A quantum dot of 24 unit cubes in three layers

Layer 1:
A · B ·
C D E F
G H I ·

Layer 2:
J · K ·
L M N O
P Q R S

Layer 3:
· · · ·
T U V W
X · · ·

Layers are stacked along z, with x to the right and y up the page. Bound the lowest eigenvalue λ of the continuum −∇² in the union of A to X, with ψ = 0 on its surface. Which shared faces matter most to the lower bound?

Bounds are rounded outwards (lower ones down, upper ones up). Gaps and losses come from the printed bounds.

Enlarging the dot lowers λ, so the enclosing 4×3×3 box gives λ ≥ π²(1/16 + 1/9 + 1/9) ≥ 2.810. The ball of the same volume 24, with a radius just under 1.7895, lies lower too (Faber–Krahn), so λ ≥ π²/1.7895² ≥ 3.082. Along a wall-to-wall chord of length ℓ, the kinetic energy is at least π²/ℓ² per unit probability. Summed over the axis-parallel chords through a point, 1/ℓ² is 1/16 + 1/9 + 1/9 = 41/144 in C, E, L, N and P; 1/9 + 1/9 + 1/9 = 1/3 in G; 1/16 + 1/9 + 1/4 = 61/144 in D, M, O, R and T; 1/9 + 1/9 + 1/4 = 17/36 in I; 1/16 + 1/4 + 1/4 = 9/16 in Q; 1/9 + 1/4 + 1/4 = 11/18 in H; and no less in A, B, F, J, K, S, U, V, W and X. So λ ≥ 41π²/144 ≥ 2.810.

A plane section, which costs at least its own lowest level (certified separately), can replace two of the chords. Each cube then pays for its section and for the chord normal to it.

normal | sections and their lower bounds | a cheapest cube | λ ≥
x | ACGJLPTX 2.72; BEIKNRV 3.26; DHMQU 4.69; FOSW 8.10 | C: 2.72 + π²/16 | 3.33
y | CDEFLMNOTUVW 1.71; GHIPQRSX 3.41; AJ, BK 12.33 | C: 1.71 + π²/9 | 2.80
z | JKLMNOPQRS 2.85; ABCDEFGHI 3.29; TUVWX 9.31 | L: 2.85 + π²/9 | 3.94

The inscribed 3×2×2 box CDEGHILMNPQR gives λ ≤ 11π²/18 ≤ 6.032. A better trial state mixes the normalized ground states of four boxes, each extended by zero: u₁ on CDEGHILMNPQR (3×2×2, level 6.032), u₂ on CDEFLMNOTUVW (4×1×3, level 11.59), u₃ on ACGJLP (1×3×2, level 13.44) and u₄ on BEIKNR (1×3×2, level 13.44). Where they overlap, (∫uᵢuⱼ, ∫∇uᵢ·∇uⱼ) is (0.433, 1.82) for u₁u₂; (0.290, 1.36) for u₁u₃ and u₁u₄; (0.139, 0.392) for u₂u₃; (0.336, 0.946) for u₂u₄. These are rounded to the safe side, and ψ = 20u₁ + 3u₂ + u₃ + u₄ has ∫ψ² ≥ 489.01 and ∫|∇ψ|² ≤ 2879.218, so λ ≤ 5.888.

Hersch's method gives each shared face its own number p, and adds p∫ψ² over that face to the energy on one side and −p∫ψ² on the other, which changes nothing in total. Each cube then separates into intervals with these Robin coefficients at their ends (∞ at walls), and λ is at least the lowest cube's level. The table gives each interval's two coefficients and its ground state, with rounded constants and coordinates measured within the cube, and adds up the exact levels, each rounded down.

cube | x ends: ground state | y | z | level ≥
A | (∞, ∞): sin(πx) | (−2.5, ∞): sinh(2.46(1−y)) | (∞, −0.5): sin(1.17z) | 9.86 − 6.08 + 1.35 = 5.13
B | (∞, ∞): sin(πx) | (−2.5, ∞): sinh(2.46(1−y)) | (∞, −0.5): sin(1.17z) | 9.86 − 6.08 + 1.35 = 5.13
C | (∞, −0.4): sin(1.26x) | (0.1, 2.5): sin(1.20(1−y) + 0.45) | (∞, −0.2): sin(1.43z) | 1.59 + 1.45 + 2.05 = 5.09
D | (0.4, −0.1): cos(0.486x − 0.69) | (0.1, ∞): sin(1.63(1−y)) | (∞, −0.2): sin(1.43z) | 0.23 + 2.66 + 2.05 = 4.94
E | (0.1, 2.3): sin(1.18(1−x) + 0.47) | (0.4, 2.5): sin(1.36(1−y) + 0.50) | (∞, −0.3): sin(1.35z) | 1.39 + 1.84 + 1.82 = 5.05
F | (−2.3, ∞): sinh(2.25(1−x)) | (∞, ∞): sin(πy) | (∞, −0.9): sin(0.542z) | −5.06 + 9.86 + 0.29 = 5.09
G | (∞, −0.7): sin(0.921x) | (∞, −0.1): sin(1.50y) | (∞, −0.2): sin(1.43z) | 0.84 + 2.26 + 2.05 = 5.15
H | (0.7, 0.3): cos(0.945x − 0.64) | (∞, −0.1): sin(1.50y) | (∞, −0.3): sin(1.35z) | 0.89 + 2.26 + 1.82 = 4.97
I | (−0.3, ∞): sin(1.35(1−x)) | (∞, −0.4): sin(1.26y) | (∞, −0.4): sin(1.26z) | 1.82 + 1.59 + 1.59 = 5.00
J | (∞, ∞): sin(πx) | (−2.8, ∞): sinh(2.78(1−y)) | (0.5, ∞): sin(1.84(1−z)) | 9.86 − 7.72 + 3.37 = 5.51
K | (∞, ∞): sin(πx) | (−2.8, ∞): sinh(2.78(1−y)) | (0.5, ∞): sin(1.84(1−z)) | 9.86 − 7.72 + 3.37 = 5.51
L | (∞, −0.2): sin(1.43x) | (0.2, 2.8): sin(1.29(1−y) + 0.43) | (0.2, 1.6): cos(1.13z − 0.18) | 2.05 + 1.66 + 1.27 = 4.98
M | (0.2, −0.1): cos(0.278x − 0.62) | (0.5, ∞): sin(1.84(1−y)) | (0.2, 2.2): sin(1.22(1−z) + 0.51) | 0.07 + 3.37 + 1.49 = 4.93
N | (0.1, 1.6): cos(1.07x − 0.093) | (0.6, 2.8): sin(1.47(1−y) + 0.48) | (0.3, 2.4): sin(1.30(1−z) + 0.50) | 1.15 + 2.17 + 1.69 = 5.01
O | (−1.6, ∞): sinh(1.43(1−x)) | (1.5, ∞): sin(2.17(1−y)) | (0.9, 2.2): cos(1.51z − 0.54) | −2.04 + 4.72 + 2.27 = 4.95
P | (∞, −0.4): sin(1.26x) | (∞, −0.2): sin(1.43y) | (0.2, 2.2): sin(1.22(1−z) + 0.51) | 1.59 + 2.05 + 1.49 = 5.13
Q | (0.4, 0.3): cos(0.812x − 0.46) | (∞, −0.5): sin(1.17y) | (0.3, ∞): sin(1.74(1−z)) | 0.65 + 1.35 + 3.03 = 5.03
R | (−0.3, 1.9): sin(0.813(1−x) + 0.40) | (∞, −0.6): sin(1.05y) | (0.4, ∞): sin(1.79(1−z)) | 0.66 + 1.10 + 3.20 = 4.96
S | (−1.9, ∞): sinh(1.80(1−x)) | (∞, −1.5): sinh(1.29y) | (∞, ∞): sin(πz) | −3.24 − 1.66 + 9.86 = 4.96
T | (∞, 0.2): sin(1.69x) | (1.1, ∞): sin(2.06(1−y)) | (−1.6, ∞): sinh(1.43(1−z)) | 2.85 + 4.24 − 2.04 = 5.05
U | (−0.2, 0): cosh(0.463(1−x)) | (∞, ∞): sin(πy) | (−2.2, ∞): sinh(2.14(1−z)) | −0.22 + 9.86 − 4.58 = 5.06
V | (0, 1.1): cos(0.890x) | (∞, ∞): sin(πy) | (−2.4, ∞): sinh(2.36(1−z)) | 0.79 + 9.86 − 5.56 = 5.09
W | (−1.1, ∞): sinh(0.553(1−x)) | (∞, ∞): sin(πy) | (−2.2, ∞): sinh(2.14(1−z)) | −0.31 + 9.86 − 4.58 = 4.97
X | (∞, ∞): sin(πx) | (∞, −1.1): sinh(0.553y) | (−2.2, ∞): sinh(2.14(1−z)) | 9.86 − 0.31 − 4.58 = 4.97

Hence λ ≥ 4.93, set by M, which beats the planes' 3.94. Subdividing tightens this. Each row below uses the optimal p on its grid for the lower bound, and Rayleigh–Ritz with piecewise triquadratic functions for the upper one. Graded parts grow as 1:3:5 from both ends.

parts per side | numbers p | functions | lower | upper | gap/upper | time
1 | 40 | 85 | 5.02 | 5.47 | 8.2% | 10 ms
2 equal | 448 | 1067 | 5.12 | 5.39 | 5.0% | 60 ms
4 equal | 4096 | 10327 | 5.23 | 5.37 | 2.6% | 1.2 s
4 graded | 4096 | 10327 | 5.269 | 5.355 | 1.6% | 1.2 s
6 graded | 14400 | 36995 | 5.305 | 5.350 | 0.84% | 17 s

The undivided cubes give 5.020 with optimal p. Here one face at a time is held at p = 0, a plain Neumann cut, and the others are re-optimized.

face | size of its best p | λ ≥ | loss
K–N | 2.88 | 4.713 | 0.307
N–V | 2.43 | 4.779 | 0.241
M–U | 2.21 | 4.798 | 0.222
N–O | 1.60 | 4.870 | 0.150
B–E | 2.53 | 4.886 | 0.134
J–L | 2.89 | 4.906 | 0.114
E–F | 2.31 | 4.910 | 0.110
M–Q | 0.49 | 4.950 | 0.070
N–R | 0.62 | 4.954 | 0.066
L–T | 1.63 | 4.954 | 0.066
R–S | 1.86 | 4.966 | 0.054
P–X | 2.16 | 4.970 | 0.050
A–C | 2.52 | 4.972 | 0.048
O–S | 1.54 | 4.987 | 0.033

No other face costs more than the last row.